The order of levels in a well with an algebraic tail in two dimensions

(a) A particle in two dimensions has H = −∇² + V with V = −12/(1 + r²) − 6/(1 + r²)² (ħ²/2m = 1). Let E(n, ℓ) be the level with n radial nodes and angular momentum ℓ ≥ 0. Place E(1, 0) among the nodeless levels E(0, ℓ).
(b) As in (a), with V = −12/(1 + r²) − 16/(1 + r²)².

Bounds are rounded outwards (lower ones down, upper ones up). Percentages come from the rounded numbers as printed.

(a) Sector ℓ = 0. Here ∇²ψ = ψ″ + ψ′/r, with weight r. Put y = 1/(1 + r²) ∈ (0, 1], so that y′ = −2ry², r² = 1/y − 1 and V = −12y − 6y². Let ξ = P exp(−∫W dr) have one node. States that vanish at ξ's node form a subspace of codimension one, on which Barta's argument works on each side, so E(1, 0) ≥ inf U with U = Hξ/ξ = V + div W − W² + (2WP′ − ∇²P)/P and div W = W′ + W/r. W is chosen to cancel the pole, and primes mean d/dr. Take P = y − 3/4 and W = 2ry. Then
  2WP′ − ∇²P = 16y³ − 12y² = 16y²(y − 3/4)
  V + div W − W² = 2y² − 16y
  U = 18y² − 16y
  U + 32/9 = 32/9 − 16y + 18y² = 18(y − 4/9)² ≥ 0
so E(1, 0) ≥ −32/9 > −3.56.

Take φ = y^(4/3) and the orthogonal χ = (y − 5/8)φ. Matrix elements are taken as (g, Hh) = ∫(g′h′ + Vgh). Averaging over the normalized φ², ⟨yⁿ⁺¹⟩/⟨yⁿ⟩ = (3n + 5)/(3n + 8), so ⟨y⟩ = 5/8, ⟨y²⟩ = 5/11, ⟨y³⟩ = 5/14 and ⟨y⁴⟩ = 5/17. Then
  (φ, Hφ) = ⟨−44y/9 − 118y²/9⟩ = −55/18 − 590/99 = −595/66
  (φ, Hχ) = ⟨55y/18 + 311y²/36 − 166y³/9⟩ = 275/144 + 1555/396 − 415/63 = −925/1232
  (χ, Hχ) = ⟨−275y/144 − 545y²/96 + 197y³/6 − 250y⁴/9⟩ = −1375/1152 − 2725/1056 + 985/84 − 1250/153 = −36495/167552
  ‖χ‖² = ⟨25/64 − 5y/4 + y²⟩ = 25/64 − 25/32 + 5/11 = 45/704
The Ritz values solve (E + 595/66)(E + 811/238) = 171125/19404, so E(0, 0) ≤ −24392/3927 − √((22021/7854)² + 171125/19404) < −10.29 and E(1, 0) ≤ −24392/3927 + √((22021/7854)² + 171125/19404) < −2.12.

Sector ℓ = 1, where ψ = rf(r) times a harmonic and the weight is r³. The state f = y^a has ⟨yⁿ⁺¹⟩/⟨yⁿ⟩ = (2a + n − 2)/(2a + n), and kinetic energy 8a(a − 1)/(2a + 1). So ⟨H⟩ = 8a(a − 1)/(2a + 1) − 12(a − 1)/a − 6(a − 1)(2a − 1)/(a(2a + 1)), which has a minimum near a = 2.24, and a = 2 gives E(0, 1) ≤ 16/5 − 6 − 9/5 = −23/5 = −4.6.

Sector ℓ = 2, where ψ = r²f(r) times a harmonic and the weight is r⁵. Here H ≥ inf U with U = V + div W − W² and div W = W′ + 5W/r. For W = 4ry,
  div W = 16y + 8y² and W² = 16y − 16y²
  U = 18y² − 12y
  U + 2 = 2 − 12y + 18y² = 18(y − 1/3)² ≥ 0
so E(0, 2) ≥ −2.

So E(0, 1) < E(1, 0) < E(0, 2), with −3.56 ≤ E(1, 0) ≤ −2.12, a width of 18% of its numerical height above E(0, 0). Numerically (uncertified), E(1, 0) ≈ −2.415, E(0, 0) ≈ −10.343, E(0, 1) ≈ −4.825 and E(0, 2) ≈ −1.429.

(b) Sector ℓ = 0. Here ∇²ψ = ψ″ + ψ′/r, with weight r. Put y = 1/(1 + r²) ∈ (0, 1], so that y′ = −2ry², r² = 1/y − 1 and V = −12y − 16y². Take P = y − 4/5 and W = 3ry. Then
  2WP′ − ∇²P = 20y³ − 16y² = 20y²(y − 4/5)
  V + div W − W² = −21y − y²
  U = 19y² − 21y
  U + 441/76 = 441/76 − 21y + 19y² = 19(y − 21/38)² ≥ 0
so E(1, 0) ≥ −441/76 > −5.81.

Take φ = y^(5/3) and the orthogonal χ = (y − 7/10)φ. Averaging over the normalized φ², ⟨yⁿ⁺¹⟩/⟨yⁿ⟩ = (3n + 7)/(3n + 10), so ⟨y⟩ = 7/10, ⟨y²⟩ = 7/13, ⟨y³⟩ = 7/16 and ⟨y⁴⟩ = 7/19. Then
  (φ, Hφ) = ⟨−8y/9 − 244y²/9⟩ = −28/45 − 1708/117 = −2968/195
  (φ, Hχ) = ⟨28y/45 + 1114y²/45 − 304y³/9⟩ = 98/225 + 7798/585 − 133/9 = −329/325
  (χ, Hχ) = ⟨−98y/225 − 1603y²/75 + 956y³/15 − 400y⁴/9⟩ = −343/1125 − 11221/975 + 1673/60 − 2800/171 = −37611/123500
  ‖χ‖² = ⟨49/100 − 7y/5 + y²⟩ = 49/100 − 49/50 + 7/13 = 63/1300
The Ritz values solve (E + 2968/195)(E + 597/95) = 61852/2925, so E(0, 0) ≤ −15935/1482 − √((33109/7410)² + 61852/2925) < −17.16 and E(1, 0) ≤ −15935/1482 + √((33109/7410)² + 61852/2925) < −4.34.

Sector ℓ = 1, where ψ = rf(r) times a harmonic and the weight is r³. The state f = y^a has ⟨yⁿ⁺¹⟩/⟨yⁿ⟩ = (2a + n − 2)/(2a + n), and kinetic energy 8a(a − 1)/(2a + 1). So ⟨H⟩ = 8a(a − 1)/(2a + 1) − 12(a − 1)/a − 16(a − 1)(2a − 1)/(a(2a + 1)), which has a minimum near a = 2.87, and a = 3 gives E(0, 1) ≤ 48/7 − 8 − 160/21 = −184/21 < −8.76.

Sector ℓ = 2, where ψ = r²f(r) times a harmonic and the weight is r⁵. Here H ≥ inf U with U = V + div W − W² and div W = W′ + 5W/r. For W = 5ry,
  div W = 20y + 10y² and W² = 25y − 25y²
  U = 19y² − 17y
  U + 289/76 = 289/76 − 17y + 19y² = 19(y − 17/38)² ≥ 0
so E(0, 2) ≥ −289/76 > −3.81.

So E(0, 1) < E(1, 0) < E(0, 2), with −5.81 ≤ E(1, 0) ≤ −4.34, a width of 12% of its numerical height above E(0, 0). Numerically (uncertified), E(1, 0) ≈ −4.590, E(0, 0) ≈ −17.175, E(0, 1) ≈ −8.860 and E(0, 2) ≈ −3.159.